Ground state of 17 particles with the Coulomb repulsion 1/r on a cone

17 identical classical particles lie on the cone z = 0.5ρ, ρ ≤ 1 (ρ is the distance from the z axis). Each of the 136 pairs adds v = 1/r, with r the straight-line distance. Enclose the lowest energy E₀ over all configurations.

Bounds, including the cost of any other n, are rounded outwards (lower ones down, upper ones up). Gaps come from the printed bounds.

The tangent in r² at r = 1.46 gives v ≥ 1.0273 − 0.16067r² (rounded outwards). All points lie in a ball of squared radius 1, so Σ_pairs r² ≤ 289, and E₀ ≥ 93.2. A regular 17-gon at ρ = 1 has the distances 0.367, 0.722, 1.053, 1.347, 1.596, 1.79, 1.924, 1.991. Unrounded, they give v = 2.7211, 1.3841, 0.94979, 0.74217, 0.62655, 0.55856, 0.51984, 0.50214, so E₀ ≤ 136.08.

The best of 600 numerical descents (point group C1), with its particles grouped by place on the meridian, and with distances and energies from the unrounded positions:
particles | ρ | z | azimuths φ (°) | nearest r | Σv within
2 | 0.265 | 0.132 | 61 241 | 0.529 | 1.890
15 | 1 | 0.5 | 0 24 48 72 96 120 144 168 192 216 240 264 288 312 336 | 0.41 to 0.42 | 101.455
Pairs between rows add 28.429. The total, verified and rounded up, gives E₀ ≤ 131.774.

Let K(x, x′) = Σ_m K_m(s, s′) cos m(φ − φ′), s being the place on the meridian. If each K_m is a positive semidefinite form in a few functions of s, then Σ_ij K, with i = j included, is a sum of squares. Subtracting it and sharing the one-body terms among the pairs gives E₀ ≥ 136 min [v − 2K(x, x′) + W(x) + W(x′)] with W = −K(x, x)/16. With functions adapted to the trial configuration above, a semidefinite program picks K at sampled positions, and the minimum is then bounded rigorously on small cells that cover all positions. Its dual, the relaxed optimum, is a pair distribution that no configuration need have. The table gives its (uncertified) particle count and mean z in zones cut midway between the rows above. Gaps are relative to 17a|v′(a)| = 41.0, with a = 0.415 the median nearest distance.
functions for m = 0, 1, … | relaxed optimum | lower bound | gap | seconds
3 2 1 1 | 0.03 at 0.1, 16.97 at 0.5 | 115.8 | 39% | 4.4
4 3 2 1 1 1 | 1 at ≈0, 16 at 0.5 | 124.55 | 18% | 4.4
5 4 3 3 2 2 1 1 1 1 | 1.87 at 0.11, 15.13 at 0.5 | 130.901 | 2.1% | 5.3
7 6 5 5 4 3 3 3 2 2 1 1 1 1 | 2.42 at 0.14, 14.58 at 0.5 | 131.671 | 0.25% | 6.4
10 8 7 7 6 6 5 5 4 4 3 3 2 2 2 2 1 1 1 1 | 2.42 at 0.14, 14.58 at 0.5 | 131.675 | 0.24% | 11

A harmonic costs nothing on a thin ring where its own sum vanishes. On the trial's largest row, the unrounded angles give Σ_ij cos m(φ − φ′) = 0, 0.01, 0, 2×10⁻⁵, 0, 1×10⁻⁷, 3×10⁻⁹, 1×10⁻⁹, 1×10⁻⁶, 0, 0.0004, 0, 0.22, 0 for m = 1 to 14. Of the best kernel's gap of 0.099 (with shares from unrounded values), 62% is the trial's Σ_ij K, led by m = 0 (61%). Passing from sampled positions to whole cells loses 11%, and the rest is pairs above the minimum.

The number n of particles with z < 0.3125 is 2 in the trial and 2.42 in the best kernel's relaxed optimum. Once n is fixed, pairs with two, one or no particles there can have separate minima. For n = 2 a new kernel gives 1 × 0.761105 + 30 × 0.966696 + 105 × 0.971334 ≥ 131.752. One more kernel is made for n = 0 to 1 together and one for n = 3 to 17 together (18 s in all), and each n takes the best bound from any kernel, the earlier ones included:
n | E, at least
0 | 133.481
1 | 132.198
2 | 131.752
3 | 131.784
4 | 132.263
5 to 17 | 132.868
Every ground state thus has n = 2, and any other n costs at least 0.01 more. In all, 131.752 ≤ E₀ ≤ 131.774, a gap of 0.054% against the tangent's 94%.